The Hartree–Fock weight in picolinic acid, from energy moments

Picolinic acid, C₆H₅NO₂, has the SMILES OC(=O)c1ccccn1, whose order numbers its heavy atoms. It is held planar, with these (y, z) in Å: O1 (1.19, 2.69), C2 (−0.02, 2.09), O3 (−1.07, 2.71), C4 (0.05, 0.59), C5 (−1.16, −0.12), C6 (−1.10, −1.51), C7 (0.15, −2.13), C8 (1.29, −1.33), N9 (1.26, 0.01), H on O1 (1.00, 3.65). The other hydrogens lie on the outer bisectors, with C–H = 1.09 Å. Ĥ is the Coulomb Hamiltonian of 8 of its 10 valence π electrons (56 electrons in all are frozen) in 8 orbitals: π₂² π₃² π₄² π₅² of Hartree–Fock (RHF) in 6-31G, and the 4 virtual π combinations closest to the STO-3G space. Its rounded integrals define a finite-basis problem, not the continuum one. Energies are in mEh, with totals counted from E(RHF) = −434.110 Eh. The Fock levels are π₂ −557 (22% on N9), π₃ −484 (48% on O3), π₄ −399 (37% on C6), π₅ −369, π₆ 133 (20% on C2), π₇ 190 (31% on C8), π₈ 277 (36% on C2) and π₉ 429 (19% on C4). Percentages are uncertified weights of orbitals on atoms and, below, of vectors in excitations i → a of the RHF determinant (only the largest are listed).

ψ is the lowest of 1764 ¹A′ states (in Cs), with energy E₀. Bound w = |⟨Φ|ψ⟩|², for the RHF determinant Φ, from its Lanczos coefficients a_k (diagonal) and b_k, which encode its energy moments, and a sharp floor under the second level. Bounds are rounded outwards. Widths are taken from the printed bounds; other table entries, intermediate steps and diagnostics use unrounded values.

As exceptions, (V/D)², the share of the variance and the share of the slack come from the printed numbers.

The second ¹A′ level (24% π₅ → π₆), rounded down, is β = 144. A verified Cholesky factorization of Ĥ − β plus a rank-one term proves that only ψ lies below it (this step needs the whole matrix, and is not timed below). So w is Φ's whole weight below 144. These are the heaviest excitations in ψ, each with the norm V and mean energy D of its part of ĤΦ, and the first-order weight (V/D)² (all uncertified):
excitation | coupling V | energy D | (V/D)² | weight in ψ
π₄ π₅ → π₆ π₇ | 78 | 761 | 0.011 | 0.010
π₄² → π₇² | 69 | 737 | 0.0088 | 0.0072
π₅² → π₇² | 61 | 705 | 0.0075 | 0.0055
π₃² → π₆ π₈ | 68 | 1231 | 0.0031 | 0.0055
π₂ π₄ → π₇ π₉ | 60 | 1239 | 0.0023 | 0.0053

Their V² make up 33% of the variance, b₁² = 260.96². With a₁ = 0, Cantelli's inequality gives w ≥ 144²/(144² + 260.96²) ≈ 0.233. Next, a₂ = 862.69, so the Ritz values are 431.345 ∓ √(431.345² + 260.96²) = −72.80 and 935.49. As E₀ is below the first, averaging (Ĥ − 935.49)² in Φ gives w ≤ (260.96² + 935.49²)/1008.29² ≈ 0.928 (Gauss). For the other side, the pivots of the Lanczos matrix minus β start from d₁ = −144, with d₂ = 862.69 − 144 + 260.96²/144 = 1191.6. Closing the chain with a* = β + b₂²/d₂ = 144 + 424.17²/1191.6 = 295.0 makes β an eigenvalue, with the levels −122.8, 144 and 1136.4 (Gauss–Radau) and the lowest eigenvector (1, −0.4704, 0.4776). No spectrum with these moments has less weight below β (Chebyshev–Markov–Stieltjes), so w ≥ 1/(1 + 0.4704² + 0.4776²) ≈ 0.689.

Repeating this for 8 steps (8 ms to find a_k and b_k), the lowest levels also enclose E₀ (Lehmann, Ritz). The last column uses the uncertified w = 0.8857:
k | a_k | b_k | d_k | a* | E₀ ≥ | E₀ ≤ | w ≥ | w ≤ | width/(1 − w)
1 | 0 | 261 | −144 | −329 | −473.0 | 0 | 0.233 | 1 | 6.7
2 | 863 | 424 | 1192 | 295 | −122.8 | −72.7 | 0.689 | 0.928 | 2.1
3 | 1347 | 667 | 1052 | 567 | −94.3 | −83.0 | 0.826 | 0.901 | 0.66
4 | 1713 | 773 | 1147 | 665 | −88.5 | −85.5 | 0.866 | 0.891 | 0.22
5 | 2040 | 896 | 1375 | 728 | −86.89 | −86.09 | 0.8794 | 0.8872 | 0.068
6 | 2348 | 866 | 1619 | 607 | −86.41 | −86.23 | 0.8842 | 0.8862 | 0.017
7 | 1914 | 922 | 1308 | 794 | −86.319 | −86.270 | 0.88529 | 0.88591 | 0.0054
8 | 1904 | 922 | 1109 | 910 | −86.299 | −86.282 | 0.88555 | 0.88579 | 0.0021

At k = 3, 80% of the slack is in the lower bound, whose spectrum puts 0.10 at 144. The true second level has 4.9×10⁻⁵, and the heaviest excited levels have 0.033 at 441 (14% π₅² → π₆ π₇), 0.0044 at 442 (26% π₅ → π₉) and 0.0038 at 590 (12% π₄ π₅ → π₇ π₈), uncertified. Lowering β to 29 or −40 would leave w ≥ 0.684 or 0.292. Knowing E₀ = −86.29 would give Eckart's w ≥ 144/230.29 ≈ 0.625, and Gordon's w ≤ 1/(1 + (86.29/260.96)²) ≈ 0.902, and then [0.851, 0.890] at k = 2, [0.8775, 0.8865] at k = 3 and [0.8837, 0.8859] at k = 4.